Which solvable potential comes closest to an ion with a frozen exponential core?

In the continuum in three dimensions, H = −½∇² + V(r) in atomic units, with V(r) = −6/r − 2(1/r + 6)e^(−12r). With n radial nodes, bound the levels (n = 1, ℓ = 2), (n = 2, ℓ = 1), (n = 0, ℓ = 4) and (n = 3, ℓ = 0) by pointwise comparison with solvable potentials. Errors, in brackets, are relative to the binding energy.

Bounds are rounded outwards (lower ones down, upper ones up). Errors and the gap come from the printed numbers.

Let U be V plus the centrifugal term. If U − W ≥ c everywhere, min–max puts each level above c plus W's level, and U − W ≤ c puts it below. Each c is proved in interval arithmetic, for rounded parameters. Only some of the forms tried are listed. On each side the last is the best, leaving aside any that barely improves on a simpler one. Errors are measured from the middle of the node count's interval.

For n = 1, ℓ = 2, U = −6/r − 2(1/r + 6)e^(−12r) + 3/r², and a validated node count gives −1.125608 < E < −1.125607.
- The Kratzer form, W = ½[s(s − 1)/r² − b/r], has the level ½[−b²/(2n + 2s)²]. With s = 2.95 and b = 11.8: W = 2.87625/r² − 5.9/r and U − W ≥ −0.0203, tightest at r ≈ 2.5. Adding ½[−(11.8/7.9)²] ≈ −1.1155 gives E ≥ −1.136 (0.92%).
- The oscillator form, W = ½[s(s − 1)/r² + b²r²], has the level ½[b(4n + 2s + 1)]. With s = 3 and b = 0.216: W = 3/r² + 0.023328r² and U − W ≤ −1.783, tightest at r ≈ 5.0. Adding ½[0.216·11] ≈ 1.188 gives E ≤ −0.59 (48%).
- Coulomb, with s = 3 and b = 12: W = 3/r² − 6/r and U − W ≤ 0, tightest at r = ∞. Adding ½[−(12/8)²] ≈ −1.125000 gives E ≤ −1.12500 (0.054%).
- From above, the search found no gain from moving s away from 3 in the Coulomb and oscillator forms.
The gap is 0.98%. This is how far the two best curves lie from U:
r | 0.77 | 1.7 | 3.6 | 4.7 | 6.1
probability inside r | 2% | 15% | 50% | 84% | 98%
Kratzer, below | 0.0977 | 0.0043 | 0.0021 | 0.0046 | 0.0072
Coulomb, above | 0.0014 | 2×10⁻⁸ | under 10⁻¹² | under 10⁻¹² | under 10⁻¹²

For n = 2, ℓ = 1, U = −6/r − 2(1/r + 6)e^(−12r) + 1/r², and a validated node count gives −1.1378 < E < −1.1377.
- Kratzer, with s = 1.92 and b = 11.8: W = 0.8832/r² − 5.9/r and U − W ≥ −0.0215, tightest at r ≈ 2.3. Adding ½[−(11.8/7.84)²] ≈ −1.1327 gives E ≥ −1.155 (1.5%).
- Oscillator, with s = 2 and b = 0.131: W = 1/r² + 0.0085805r² and U − W ≤ −1.277, tightest at r ≈ 7.0. Adding ½[0.131·13] ≈ 0.852 gives E ≤ −0.42 (63%).
- Coulomb, with s = 2 and b = 12: W = 1/r² − 6/r and U − W ≤ 0, tightest at r = ∞. Adding ½[−(12/8)²] ≈ −1.1250 gives E ≤ −1.125 (1.1%).

For n = 0, ℓ = 4, U = −6/r − 2(1/r + 6)e^(−12r) + 10/r², and a validated node count gives −0.720000042 < E < −0.720000040.
- Kratzer, with s = 4.97 and b = 11.9: W = 9.86545/r² − 5.95/r and U − W ≥ −0.00465, tightest at r ≈ 5.4. Adding ½[−(11.9/9.94)²] ≈ −0.71662 gives E ≥ −0.7213 (0.18%).
- Oscillator, with s = 5 and b = 0.22: W = 10/r² + 0.0242r² and U − W ≤ −1.8049, tightest at r ≈ 5.0. Adding ½[0.22·11] ≈ 1.2100 gives E ≤ −0.594 (18%).
- Coulomb, with s = 5 and b = 12: W = 10/r² − 6/r and U − W ≤ 0, tightest at r = ∞. Adding ½[−(12/10)²] ≈ −0.7200000000 gives E ≤ −0.720000000 (5.7×10⁻⁶%).

For n = 3, ℓ = 0, U = −6/r − 2(1/r + 6)e^(−12r), and a validated node count gives −1.1851 < E < −1.1850.
- Coulomb, with s = 1 and b = 16: W = −8/r and U − W ≥ 0, tightest at r = ∞. Adding ½[−(16/8)²] ≈ −2.000 gives E ≥ −2.00 (69%).
- Kratzer, with s = 0.73 and b = 12: W = −0.09855/r² − 6/r and U − W ≥ 0, tightest at r = ∞. Adding ½[−(12/7.46)²] ≈ −1.294 gives E ≥ −1.30 (9.7%).
- The Eckart form, W = ½[s(s − 1)α²/sinh²(αr) − bα coth(αr)], has the level ½[−b²/(2n + 2s)² − α²(n + s)²] if b > 2α(n + s)². With α = 0.13, s = 0.87 and b = 12.9: W = −0.000955695/sinh²(0.13r) − 0.8385 coth(0.13r) and U − W ≥ 0.2578, tightest at r ≈ 3.7. Adding ½[−(12.9/7.74)² − 0.5031²] ≈ −1.5154 gives E ≥ −1.258 (6.2%).
- Coulomb, with s = 1 and b = 12: W = −6/r and U − W ≤ 0, tightest at r = ∞. Adding ½[−(12/8)²] ≈ −1.1250 gives E ≤ −1.125 (5.1%).

By these comparisons, the step from (n = 3, ℓ = 0) up to (n = 2, ℓ = 1) is between −0.03 and 0.14, which leaves their order open.